Two-dimensional H₂⁺ at a bond length of 1.5: finding a lower bound with a short, complete proof

An electron moves in the xz plane around two fixed nuclei on the z axis: A, of charge 1, at z = −0.75, and B, of charge 1, at z = 0.75. Its distances are a from A and b from B. E is the ground-state energy. In atomic units, without the constant Coulomb energy between A and B,
  H = −∇²/2 + V, with V = −1/a − 1/b.
A large variational calculation gives E ≈ −2.94856 (computed), and the continuum starts at 0. The task is to prove a lower bound without a basis set.

The configurations are |a − b| ≤ 1.5 ≤ a + b. Let c = (a² + b² − 2.25)/(2ab), the cosine of the angle between the directions to A and B. The lowest state is unique and has no nodes, so it is a function of a and b that is symmetric in a and b. With Δ = ∇²,
  |∇a|² = 1, |∇b|² = 1, ∇a·∇b = c, Δa = 1/a, Δb = 1/b.

The local energy of φ = exp(−S) is
  W = Hφ/φ = V + ΔS/2 − |∇S|²/2.
For any state ψ of this form, integration by parts gives ⟨ψ|H − W|ψ⟩ = ∫|∇ψ − ψ∇φ/φ|²/2 ≥ 0, so E ≥ inf W (Barta's inequality). Here S must be finite inside the region. It may have cusps, but no kink across a line, which would add a delta function to W. To be checked by hand, the proof must be short, so allow at most 30 terms in the numerator of W minus a constant, as one fraction in a and b. Limits are for ε → 0⁺. Proved bounds are rounded outwards.

A beam search adds simple terms to S one at a time, within that limit, with constants sized from the variational calculation. At each step it keeps up to three forms of S, judged by their gap to the computed E and the length of the numerator, and in all it tries about 30. The steps below retrace the winning form, and show in hindsight that all but the last fall short of the final bound. Each new term is compared with others that are picked afterwards, from those that do clearly worse, or from the best few of those that are too long for the search.

Start with S = α(a + b), for which
  W = (α − 2)/(2a) + (α − 2)/(2b) − α² − α²c.
A search over simple configurations finds a few that bound inf W from above.
  At a = 1.5 + ε, b = ε (at B), εW tends to C₁ = α/2 − 1, which must not be negative.
  At a = 1.7, b = 0.2 (on the axis, on the side of B), W is W₁ = −2α² + 95α/34 − 95/17.
So inf W ≤ W₁ + 6C₁ = −2α² + 197α/34 − 197/17 = −68359/9248 − (136α − 197)²/9248. Whatever the coefficients, that is at most −7.3.

Some candidates for a term βf, with all the coefficients optimized (computed):
  f | terms in the numerator | best β | inf W
  (a − b)² | 11 | −0.30 | −3.2
  ab/(2 + ab) | 32 | 2.7 | −4.1
  (a − b)⁶ | 42 | −0.016 | −4.7
  ln(2 + ab) | 20 | 2.4 | −3.9
  ab/(a + b) | 20 | 2.3 | −3.8
The winning form has f = (a − b)², for which Δf = 8 − 2a/b − 2b/a − 4c, so that S = α(a + b) + β(a − b)².
The optimum has α ≈ 1.18 and β ≈ −0.301. To leave room to round the coefficients, aim for E ≥ −3.3.

Round the coefficients to fractions one at a time, optimizing the rest again. Repeat with larger denominators, and keep the shortest proof found. With S = 6(a + b)/5 − 3(a − b)²/10,
  ∂S/∂a = 6/5 − 3(a − b)/5
  ∂S/∂b = 6/5 + 3(a − b)/5
  ΔS = 6/(5a) + 6/(5b) − 12/5 + 3a/(5b) + 3b/(5a) + 6c/5
Multiply W + 3.3 by D = 200ab, which is positive, one part at a time:
  D(V + 3.3) = −200a − 200b + 660ab
  DΔS/2 = −135 + 120a + 120b + 120a² − 240ab + 120b²
  D|∇S|²/2 = 36ab(2 − a + b)² + 9(2 + a − b)(2 − a + b)(−9 + 4a² + 4b²) + 36ab(2 + a − b)²
    = −324 + 225a² + 126ab + 225b² − 36a⁴ + 144a³b − 216a²b² + 144ab³ − 36b⁴
  N = D(W + 3.3) = 189 − 80a − 80b − 105a² + 294ab − 105b² + 36a⁴ − 144a³b + 216a²b² − 144ab³ + 36b⁴
W is lowest near a = 1.7, b = 0.35, so try simple squares, including some that are small there, along with factors that can't be negative in any configuration, and choose among them by linear programming:
  N = 3(5 − 3a² + 6ab − 3b²)² + 20(2 − a − b)² + 9(2 − a² + 2ab − b²)² + (3 + 2a + 2b)(−1.5 + a + b)/2 + 1/4
In the final forms, every term is a product of squares and of factors that are nonnegative in the allowed ranges, so W ≥ −3.3 everywhere, and E ≥ −3.3.